Dicke model of 10 + 1 qubits

Qubits with Pauli matrices X, Y, Z form groups of N = 10 and 1, and Σₛ sums over group s. They couple to an untruncated mode through q = a + a† and yₛ = ΣₛXᵢ/√Nₛ. In units of a's quantum,
H = a†a + 0.125Σ₁Zᵢ + 2Σ₂Zᵢ + 0.25qy₁ + 0.2qy₂.
Enclose the ground energy E over all spin sectors, and ⟨q²⟩.

Bounds are rounded outwards (lower ones down, upper ones up), and product states' energies are rounded up. Gaps come from the printed numbers.

With |A|² = A†A, a†a = |a − a†|²/4 + q²/4 − 1/2, so the commuting coordinates x = (q, y₁, y₂) have the potential xᵀKx/4, with K = [1, 0.5, 0.4; 0.5, 0, 0; 0.4, 0, 0]. The qubits' splittings are Δ = 0.25, 4. If each group were an oscillator (Holstein–Primakoff), the squared frequencies would be the eigenvalues of diag(1, 0.25, 4)(K + diag(0, 0.25, 4)), so z³ − 17.0625z² + 16.36z + 0.04 = 0 and z ≈ −0.00244, 1.02, 16.0. A negative root means that ⟨X⟩ = 0 is unstable at large N, so there is no estimate. A product state with ⟨X⟩ = 0.28, 0.046, and each mode in its best Gaussian state, gives E ≤ −3.2510. Ritz's method on 682 permutation-symmetric states about ⟨X⟩ = 0 gives E ≤ −3.3364, a gain of C ≈ 0.0854.

From below, subtract |A|²/4 for one operator A on each mode and each qubit, as if the ground state were a Gaussian in x.
For a: A = (a − a†) + 0.964q + 0.46y₁ + 0.081y₂. Its commutator leaves (0.964 − 1)/2 = −0.018.
For a qubit of group 1: A = −icY + 0.543(X − y₁/√10) + (0.209q + 0.286y₁ − 0.004y₂)/√10. Its own X has the weight 0.543 + (0.286 − 0.543)/10 = 0.5173, so c = 0.25/0.5173 ≈ 0.48328 makes the commutator supply 0.125Z. In the sum over the group, Σ(X − y/√N)² = N − y² and its cross terms cancel, so the group costs 10(c² + 0.543²)/4 ≤ 1.3211.
For the single qubit: A = −icY + 0.161q − 0.018y₁ + 2.006y₂, with c = 4/2.006. Adding 2.009²(y₂² − 1)/4 = 0 makes its cost (c² + 2.009²)/4 ≤ 2.0031.
Let W's rows be the linear forms in x that end each A. What is left of K is
K + diag(0, 0.543², 2.009²) − WᵀW = [0.001102, −0.000316, −0.000214; −0.000316, 0.001129, −0.000008; −0.000214, −0.000008, 0.005468].
That is positive semidefinite, with the nonzero pivots 0.0011, 0.0010, 0.0054, so E ≥ −0.018 − 1.3211 − 2.0031 = −3.3422.

With more digits, and with parts of W left out:
restriction | lower bound | gap/C | time
no x in the mode's A (adiabatic) | −3.752 | 4.9 | 10 ms
W diagonal | −3.958 | 7.3 | 10 ms
no q in the qubits' A | −3.384 | 0.56 | 10 ms
no y in the mode's A | −3.573 | 2.8 | 10 ms
no restriction | −3.3394 | 0.035 | 10 ms

Re-optimized squares give H + 0.05q² ≥ −3.27 and H − 0.01q² ≥ −3.3561. Subtracting E ≤ −3.3364 and dividing shows 1.328 ≤ ⟨q²⟩ ≤ 1.97 in the ground state, where a's vacuum has 1.

With one thing changed, and C taken afresh in each row:
change | product state's ⟨X⟩ | its energy | oscillator estimate | E | gap/C
mode–qubit couplings × 0.25 | 0, 0 | −3.2500000 | −3.2536912 | [−3.2536859, −3.2536850] | 2.4e-4
× 0.5 | 0, 0 | −3.250000 | −3.265685 | [−3.265564, −3.265551] | 8.4e-4
× 0.75 | 0, 0 | −3.25000 | −3.29032 | [−3.28917, −3.28899] | 0.0046
× 1.5 | 0.914, 0.335 | −3.794 | unstable | [−3.866, −3.828] | 1.1
× 2 | 0.976, 0.579 | −5.052 | unstable | [−5.109, −5.077] | 1.3
each N × 4 | 0.28, 0.046 | −13.0041 | unstable | [−13.1059, −13.1011] | 0.049
each N × 20 | 0.28, 0.046 | −65.020 | unstable | [−65.132, −65.119] | 0.13